Temple and Lehmann bounds for a Cornell potential with a Gaussian contact term for bottomonium in the p wave

In the continuum in three dimensions, H = −0.2∇² + V(r), in GeV and GeV⁻¹, for two quarks of mass 5, with V(r) = −0.5/r + 0.18r − 0.6e^(−r²). Bound the lowest level E with ℓ = 1, using N-term polynomials in r times r² e^(−1.5r) or in r² times r² e^(−0.4r²) as reduced radial functions. Errors are relative to the kinetic energy.

Bounds are rounded outwards (lower ones down, upper ones up), and Temple's parameter ρ is rounded down. Errors and the gap come from the printed numbers.

Temple's bound, E ≥ ⟨H⟩ − σ²/(ρ − ⟨H⟩) with σ² = ⟨H²⟩ − ⟨H⟩², follows from (H − E)(H − ρ) ≥ 0. It needs a ρ above ⟨H⟩ and no higher than the rest of this sector's spectrum. Interval arithmetic shows V ≥ 0.8656 − 1.546/r. That Coulomb potential, a constant plus 0.2[−b/r] with b = 7.73, adds 0.2[−b²/(2n + 4)²] to that constant for n nodes. It therefore has its second level at 0.8656 + 0.2[−(7.73/6)²] ≈ 0.5336, so take ρ = 0.53. For reference, node counting gives 0.26083763 < E < 0.26083764, with a kinetic energy near 0.451. The tables give the N-term Ritz upper bound, that state's variance and Temple bound, and Lehmann's lower bound. Brackets give errors from the middle of the node count's interval.

For u = r² e^(−1.5r), Hu/u = 0.7/r − 0.45 + 0.18r − 0.6e^(−r²). ⟨1/r⟩ = 3/4 = 0.75, ⟨r⟩ = 5/3 ≈ 1.666667 and ⟨e^(−r²)⟩ ≈ 0.1800533, so ⟨H⟩ ≈ 0.266968. The square is 0.49/r² − 0.63/r + 0.4545 − 0.162r + 0.0324r² − 0.84e^(−r²)/r + 0.54e^(−r²) − 0.216r e^(−r²) + 0.36e^(−2r²), so ⟨H²⟩ ≈ 0.367500 − 0.472500 + 0.454500 − 0.270000 + 0.108000 − 0.186159 + 0.097229 − 0.037402 + 0.028166 ≈ 0.08933 and σ² ≈ 0.01806. Temple subtracts 0.01806/0.2630 ≈ 0.06867.
With u normalized and ru added, the matrices of 1, H and H² are S ≈ [[1, 1.66667], [1.66667, 3.33333]], H ≈ [[0.266968, 0.446106], [0.446106, 1.15243]] and G ≈ [[0.0893341, 0.102384], [0.102384, 0.520966]]. From the unrounded entries, Ritz's equation is λ² − 0.999538λ + 0.195570 ≈ 0. Lehmann's bound, the best Temple bound in the span, is the root below ρ of det(G − ρH − λ(H − ρS)), here λ² − 2.07950λ + 0.448781 ≈ 0.
N | Ritz | its σ² | its Temple bound | Lehmann
1 | 0.2670 (1.4%) | 0.0181 | 0.198 (14%) | 0.198 (14%)
2 | 0.2670 (1.4%) | 0.0185 | 0.196 (14%) | 0.244 (3.7%)
3 | 0.26170 (0.19%) | 0.00328 | 0.249 (2.6%) | 0.2566 (0.94%)
4 | 0.26095 (0.025%) | 0.000508 | 0.2590 (0.41%) | 0.25996 (0.19%)
6 | 0.260861 (0.0052%) | 0.0000887 | 0.26053 (0.068%) | 0.26053 (0.068%)
8 | 0.2608466 (0.0020%) | 0.000165 | 0.26023 (0.13%) | 0.26058 (0.057%)
At N = 8 (1.7 s), the Ritz state's innermost 1% of probability carries 81% of σ², and its outermost 1% carries 1%. The node count's ρ = 0.648 would take Lehmann's bound to 0.26071 (0.028%).

For u = r² e^(−0.4r²), Hu/u = −0.5/r + 0.8 + 0.18r − 0.128r² − 0.6e^(−r²). ⟨1/r⟩ = 8√5/(15√π) ≈ 0.6728353, ⟨r⟩ = 4√5/(3√π) ≈ 1.682088, ⟨r²⟩ = 25/8 = 3.125 and ⟨e^(−r²)⟩ = 32/243 ≈ 0.1316872, so ⟨H⟩ ≈ 0.287346. The square is 0.25/r² − 0.8/r + 0.46 + 0.416r − 0.1724r² − 0.04608r³ + 0.016384r⁴ + 0.6e^(−r²)/r − 0.96e^(−r²) − 0.216r e^(−r²) + 0.1536r²e^(−r²) + 0.36e^(−2r²), so ⟨H²⟩ ≈ 0.133333 − 0.538268 + 0.460000 + 0.699749 − 0.538750 − 0.290665 + 0.224000 + 0.079743 − 0.126420 − 0.031897 + 0.028093 + 0.015708 ≈ 0.11463 and σ² ≈ 0.03206. Temple subtracts 0.03206/0.2427 ≈ 0.1321.
Adding r²u gives S ≈ [[1, 3.125], [3.125, 13.6719]], H ≈ [[0.287346, 0.934626], [0.934626, 5.9035]] and G ≈ [[0.114627, 0.36751], [0.36751, 3.52545]]. From the unrounded entries, Ritz's equation is λ² − 1.02160λ + 0.210642 ≈ 0. Lehmann's is λ² − 1.18064λ + 0.160457 ≈ 0.
N | Ritz | its σ² | its Temple bound | Lehmann
1 | 0.288 (6.0%) | 0.0321 | 0.155 (23%) | 0.155 (23%)
2 | 0.287 (5.8%) | 0.0329 | 0.151 (24%) | 0.156 (23%)
3 | 0.2686 (1.7%) | 0.0183 | 0.198 (14%) | 0.216 (9.9%)
4 | 0.2665 (1.3%) | 0.0158 | 0.206 (12%) | 0.218 (9.5%)
6 | 0.2628 (0.44%) | 0.00888 | 0.229 (7.1%) | 0.235 (5.7%)
8 | 0.26172 (0.20%) | 0.00568 | 0.240 (4.6%) | 0.243 (4.0%)
At N = 8 (80 ms), the Ritz state's innermost 1% of probability carries 64% of σ², and its outermost 1% carries 4%.

With ρ = 0.53, the tables give at best 0.26058 ≤ E ≤ 0.2608466, a gap of 0.059%.